Temple's bound by hand for the lowest Pᵉ level of charges −1, −1, +5 with masses 5, 1, 20

Particles 1, 2 and 3 have charges −1, −1, +5 and masses 5, 1, 20, and move in continuous space. With ħ = 1,
H = p₁²/10 + p₂²/2 + p₃²/40 − 5/r₁ − 5/r₂ + 1/r₁₂,
where r₁ and r₂ are measured from particle 3 and p₃ = −p₁ − p₂.
The Pᵉ sector has L = 1 and even parity. It has no s orbitals, so its continuum starts at E∞ = −12.5, the 2p energy of the pair (1, 3), whose reduced mass is 4. Enclose its lowest level E₁ with a single exponential, relative to the binding energy B = E∞ − E₁.

Bounds are rounded outwards (lower ones down, upper ones up). Gaps and the final percentages come from the printed numbers.

Removing the recoil. Particle 3's kinetic energy and a share of particle 1's attraction form a hydrogenic problem, with no s wave in this sector, so p₃²/40 − 1/r₁ ≥ −20 × 1²/8. That leaves an atom with a fixed centre:
H ≥ H′ = p₁²/10 + p₂²/2 − 4/r₁ − 5/r₂ + 1/r₁₂ − 2.5

The next level. Removing the positive term 1/r₁₂ lowers the first levels to −15.625 (2p2p), −125/9 (2p3p) and −13.2812… (2p4p). On 2p2p and 2p3p, r₁₂ has the matrix D ≈ [1.0362, −0.34534; −0.34534, 2.5163], and by Cauchy–Schwarz 1/r₁₂ is at least the operator that is D⁻¹ on them and 0 elsewhere (Bazley's projection). Adding D⁻¹ to their energies gives [−14.6137, 0.1388; 0.1388, −13.4724], with eigenvalues −14.6303 and −13.4558. 2p4p and the higher states stay put, so, rounding down, E₂ ≥ −13.456. With no level in between, (H − E₁)(H + 13.456) ≥ 0, which is Temple's E₁ ≥ ⟨H⟩ − σ²/(−13.456 − ⟨H⟩) for a state with ⟨H⟩ < −13.456 and variance σ².

An uncorrelated function. Take φ = A exp(−10r₁ − 1.9r₂), with wⱼ = xⱼ + iyⱼ, A = w₁z₂ − z₁w₂ and θᵢ the angle at particle i:
Hφ/φ = −14.39525 − 1.01/r₂ + 1/r₁₂ − 0.95 cos θ₃.
Here ⟨1/r₂⟩ = 0.95, ⟨1/r₁₂⟩ ≈ 0.919802 and ⟨cos θ₃⟩ = 0, so ⟨H⟩ ≈ −14.395250 − 0.959500 + 0.919802 = −14.434948, which rounds up to −14.4349. Also ⟨1/r₁₂²⟩ ≈ 1.10419, ⟨1/r₂²⟩ = 361/300, ⟨1/(r₂r₁₂)⟩ ≈ 1.12419, ⟨cos² θ₃⟩ = 0.2 and ⟨cos θ₃/r₁₂⟩ ≈ 0.0500751. The covariances of 1/r₂, 1/r₁₂ and cos θ₃ are
[0.3008, 0.2504, 0; 0.2504, 0.2582, 0.05008; 0, 0.05008, 0.2000].
Weighted by the coefficients in Hφ/φ, the diagonal gives 0.30685 + 0.25820 + 0.18050 and the cross terms −0.60096, so σ² ≈ 0.1446. Subtracting 0.1446/0.9789 gives −14.5827 ≤ E₁ ≤ −14.4349.

A correlated function. Take φ = A exp(−10r₁ − 1.8r₂ − 0.15r₁₂):
Hφ/φ = −14.2145 − 1.22/r₂ + 1.36/r₁₂ − 0.3 cos θ₁ − 0.27 cos θ₂ − 0.9 cos θ₃.
Here ⟨1/r₂⟩ ≈ 0.97251, ⟨1/r₁₂⟩ ≈ 0.94509, ⟨cos θ₁⟩ ≈ 0.17402, ⟨cos θ₂⟩ ≈ 0.96676 and ⟨cos θ₃⟩ ≈ 0.014501, so ⟨H⟩ ≈ −14.21450 − 1.18646 + 1.28532 − 0.05221 − 0.26103 − 0.01305 = −14.44193, which rounds up to −14.4419. The covariances of 1/r₂, 1/r₁₂, cos θ₁, cos θ₂ and cos θ₃ are
[0.3130, 0.2620, 0.05239, −0.02228, −3.342e-4; 0.2620, 0.2736, −0.003623, −0.02013, 0.05239; 0.05239, −0.003623, 0.1954, −0.004025, −0.1870; −0.02228, −0.02013, −0.004025, 0.004115, −0.004457; −3.342e-4, 0.05239, −0.1870, −0.004457, 0.2004].
Weighted by the coefficients in Hφ/φ, the diagonal gives 0.4659 + 0.5061 + 0.0176 + 0.0003 + 0.1623 and the cross terms −1.0608, so σ² ≈ 0.0914. Subtracting 0.0914/0.9859 gives −14.5347 ≤ E₁ ≤ −14.4419.

For scale, a separate calculation with 111 Hylleraas terms gives −14.4459502 ≤ E₁ ≤ −14.4459471, whose upper end gives B ≈ 1.95. These are several choices of exp(−αr₁ − βr₂ + γr₁₂), some tuned on a coarse grid:
choice | α, β, γ | E₁ ≤ | σ² | E₁ ≥ | gap/B
hydrogenic | 10, 2.3809…, 0 | −14.3421 | 0.4898 | −14.895 | 0.28
tuned for ⟨H⟩ at γ = 0 | 10, 1.9, 0 | −14.4349 | 0.1446 | −14.5827 | 0.076
tuned for Temple at γ = 0 | 10, 1.9, 0 | −14.4349 | 0.1446 | −14.5827 | 0.076
tuned for ⟨H⟩ | 9.9, 1.7, −0.25 | −14.4420 | 0.11745 | −14.5612 | 0.061
tuned for Temple | 10, 1.8, −0.15 | −14.4419 | 0.0914 | −14.5347 | 0.048
exact cusps | 10, 2.3809…, 5/12 | −14.3824 | 0.785 | −15.230 | 0.43

One more term, ψ = (1 + t f) A exp(−10r₁ − 1.8r₂ − 0.15r₁₂), with t chosen for the lower bound:
f | t | E₁ ≤ | σ² | E₁ ≥ | gap/B
r₁₂² | −0.026 | −14.4401 | 0.0847 | −14.5262 | 0.044
r₁r₂ cos θ₃ | 0.083 | −14.44355 | 0.0698 | −14.5143 | 0.036
r₂² | 0.11 | −14.4102 | 0.1045 | −14.5198 | 0.056
The table leaves out f = r₁₂, (r₁ − r₂)², r₁r₂, r₁, r₂ and (r₁₂ − r₂), each of which removes under 3% of the lower bound's error. For f = r₁r₂ cos θ₃, in Lehmann's form, E₁ ≥ −13.456 + ‖(H + 13.456)ψ‖²/⟨ψ|H + 13.456|ψ⟩ ≈ −13.456 − (1.0634 − 0.42871t + 2.6709t²)/(0.98592 + 0.054561t − 0.25753t²), which at t = 0.083 is at least −14.5143.

Measured from −14.4459471, that function's upper bound is 0.12% of B higher and its lower bound 3.5% lower, against 60% without repulsion. Bazley's small matrix itself gives E₁ ≥ −14.631, which is 9.5% lower.